Ground-state bootstrap of an anharmonic well in a magnetic field

A spinless particle of unit mass and charge moves in ℝ², with ħ = 1, in a uniform field B = 2 across the plane. H = ½(p − A)² + V, with A = ½B(−y, x) and
  V = −0.5(x² + y²) + 0.5(x² + y²)² + 0.1(x² + y²)³.
Bound the ground energy E₀ on both sides.

Bounds, including those on V and trial energies, are rounded outwards (lower ones down, upper ones up). Widths, growth factors and percentages come from the printed numbers, and keep two significant digits.

Expanded,
  H = 0.5p_x² + 0.5p_y² − xp_y + yp_x + 0.1x⁶ + 0.3x⁴y² + 0.3x²y⁴ + 0.1y⁶ + 0.5x⁴ + x²y² + 0.5y⁴.
Means are averaged over the symmetries (x, y) → (−x, −y); y → −y with complex conjugation; (x, y) → (y, −x). H also conserves xp_y − yp_x. The equations of motion are
  i[H, x] = p_x + y
  i[H, y] = p_y − x
  i[H, p_x] = p_y − 0.6x⁵ − 1.2x³y² − 0.6xy⁴ − 2x³ − 2xy²
  i[H, p_y] = −p_x − 0.6x⁴y − 1.2x²y³ − 0.6y⁵ − 2x²y − 2y³
and stationarity gives
  O = xp_x: ⟨p_x²⟩ + ⟨xp_y⟩ + ⟨yp_x⟩ − 0.6⟨x⁶⟩ − 1.2⟨x⁴y²⟩ − 0.6⟨x²y⁴⟩ − 2⟨x⁴⟩ − 2⟨x²y²⟩ = 0
  O = yp_y: ⟨p_y²⟩ − ⟨xp_y⟩ − ⟨yp_x⟩ − 0.6⟨x⁴y²⟩ − 1.2⟨x²y⁴⟩ − 0.6⟨y⁶⟩ − 2⟨x²y²⟩ − 2⟨y⁴⟩ = 0
No operator lowers the ground energy, so ⟨O†[H, O]⟩ ≥ 0:
  O = x − iy: −⟨xp_y⟩ + ⟨yp_x⟩ + ⟨x²⟩ + ⟨y²⟩ + 1 ≥ 0
  O = p_x + ip_y: −⟨p_x²⟩ − ⟨p_y²⟩ + 0.6⟨x⁵p_y⟩ − 0.6⟨x⁴yp_x⟩ + 1.2⟨x³y²p_y⟩ − 1.2⟨x²y³p_x⟩ + 0.6⟨xy⁴p_y⟩ − 0.6⟨y⁵p_x⟩ + 2⟨x³p_y⟩ − 2⟨x²yp_x⟩ + 2⟨xy²p_y⟩ − 2⟨y³p_x⟩ + 1.8⟨x⁴⟩ + 3.6⟨x²y²⟩ + 1.8⟨y⁴⟩ + 4⟨x²⟩ + 4⟨y²⟩ ≥ 0
  O = p_x − ip_y: ⟨p_x²⟩ + ⟨p_y²⟩ − 0.6⟨x⁵p_y⟩ + 0.6⟨x⁴yp_x⟩ − 1.2⟨x³y²p_y⟩ + 1.2⟨x²y³p_x⟩ − 0.6⟨xy⁴p_y⟩ + 0.6⟨y⁵p_x⟩ − 2⟨x³p_y⟩ + 2⟨x²yp_x⟩ − 2⟨xy²p_y⟩ + 2⟨y³p_x⟩ + 1.8⟨x⁴⟩ + 3.6⟨x²y²⟩ + 1.8⟨y⁴⟩ + 4⟨x²⟩ + 4⟨y²⟩ ≥ 0
  O = p_x − ix: −⟨p_x²⟩ + ⟨xp_y⟩ − ⟨yp_x⟩ − 0.6⟨x⁶⟩ − 1.2⟨x⁴y²⟩ − 0.6⟨x²y⁴⟩ − 0.5⟨x⁴⟩ − 0.2⟨x²y²⟩ + 0.3⟨y⁴⟩ + 3⟨x²⟩ + ⟨y²⟩ + 0.5 ≥ 0
  O = p_y − iy: −⟨p_y²⟩ + ⟨xp_y⟩ − ⟨yp_x⟩ − 0.6⟨x⁴y²⟩ − 1.2⟨x²y⁴⟩ − 0.6⟨y⁶⟩ + 0.3⟨x⁴⟩ − 0.2⟨x²y²⟩ − 0.5⟨y⁴⟩ + ⟨x²⟩ + 3⟨y²⟩ + 0.5 ≥ 0
Products of x and p are Weyl-ordered.

The lowest Landau level and V ≥ −0.115, which a sum of squares proves, give E₀ ≥ 0.885. With mixed moments, H equals 1.19 + Σ v†Gv, where the positive pivots of G's Gaussian elimination show that it is a sum of squares:
  v = (y², x², 1), G = [0.202, 0.202, −0.144; 0.202, 0.206, −0.145; −0.144, −0.145, 0.109], pivots ≈ 0.20, 0.0040, 0.0061
    v†Gv = 0.206x⁴ + 0.404x²y² + 0.202y⁴ − 0.29x² − 0.288y² + 0.109
  v = (p_y, ip_x, iy³, xy², x³, iy, x), G = [0.5, −0.288, −0.147, 0, 0, −0.7, −0.5; −0.288, 0.5, 0, 0.311, 0.171, 0.5, 0.599; −0.147, 0, 0.1, −0.0785, −0.0431, 0.149, 0.0682; 0, 0.311, −0.0785, 0.3, 0.15, 0.091, 0.298; 0, 0.171, −0.0431, 0.15, 0.1, 0.05, 0.147; −0.7, 0.5, 0.149, 0.091, 0.05, 1.04, 0.79; −0.5, 0.599, 0.0682, 0.298, 0.147, 0.79, 0.803], pivots ≈ 0.50, 0.33, 0.035, 0.011, 0.0045, 0.0017, 0.0013
    v†Gv = 0.5p_x² + 0.5p_y² − xp_y + yp_x + 0.1x⁶ + 0.3x⁴y² + 0.3x²y⁴ + 0.1y⁶ + 0.294x⁴ + 0.596x²y² + 0.298y⁴ + 0.29x² + 0.288y² − 1.299
So E₀ ≥ 1.19.

By themselves, squares O†O with O above weight 3 add nothing, since their leading terms can't cancel. They count in the rows that impose both ⟨O†O⟩ ≥ 0 and ⟨O†[H, O]⟩ ≥ 0. The weights are 1 for x and y and 3 for each momentum. The table has the least and greatest ⟨H⟩ that the constraints allow, for all O up to a weight, from exactly checked semidefinite duals. The width between them is relative to E₀ − min V ≈ 1.39.

constraints | free moments | lower | upper | width | seconds
squares only | 9 | 1.238 | none | — | 0.02
both, weight 3 | 11 | 1.238 | 1.57 | 0.24 | 0.06
both, weight 4 | 18 | 1.2774 | 1.28009 | 0.0019 | 0.1
both, weight 5 | 28 | 1.279543 | 1.279636 | 6.7×10⁻⁵ | 0.2
both, weight 6 | 37 | 1.2796221 | 1.27962367 | 1.1×10⁻⁶ | 0.7

A trial state with 46 oscillator states a mode gives E₀ ≤ 1.2796236. With constraints left out at weight 4, each bound's distance from the opposite end of the best interval, [1.2796221, 1.2796236], grows by the factor in brackets:

restriction | lower | upper
momenta appear in no product | 1.267 (×5.7) | 1.52 (×510)
no O above weight 3 mixes variables | 1.268 (×5.2) | 1.42 (×300)
⟨O†[H, O]⟩ ≥ 0 only to weight 3, stationarity kept | 1.2761 (×1.6) | 1.28009 (×1.0)
⟨O†O⟩ only to weight 3 | 1.238 (×19) | 1.57 (×620)

With ⟨H⟩ at most the trial state's energy, the constraints bound other means, beside uncertified values.

mean of | certified at weight 4 | an optimum with squares only
L = xp_y − yp_x | [−0.0015, 0.0010] | 0.14
x² + y² | [0.5742, 0.5813] | 0.70
(x² + y²)² | [0.610, 0.633] | 0.49

The trial states (x + iy)ᵐ exp(−(x² + y²)/4v) have energies
  m = 0: 0.25/v + 4v² + 4.8v³ ≤ 1.312 at v = 0.28
  m = 1: 0.5/v − 1 + 12v² + 19.2v³ ≤ 2.040 at v = 0.24
At B = 0, weight 4 and a trial state put the ground energy in [0.97037, 0.97104], so the diamagnetic shift is in [0.308582, 0.309254]. Keeping the zero-field state adds B²⟨x² + y²⟩/8 ≈ 0.3282, which is 6.1% above the shift's upper bound. In other fields, at weight 4:

B | E₀ | ⟨xp_y − yp_x⟩
1 | [1.0515, 1.0535] | [−0.0007, 0.0011]
3 | [1.6169, 1.6212] | [−0.0020, 0.0051]
4 | [2.0304, 2.0365] | [−0.002, 0.028]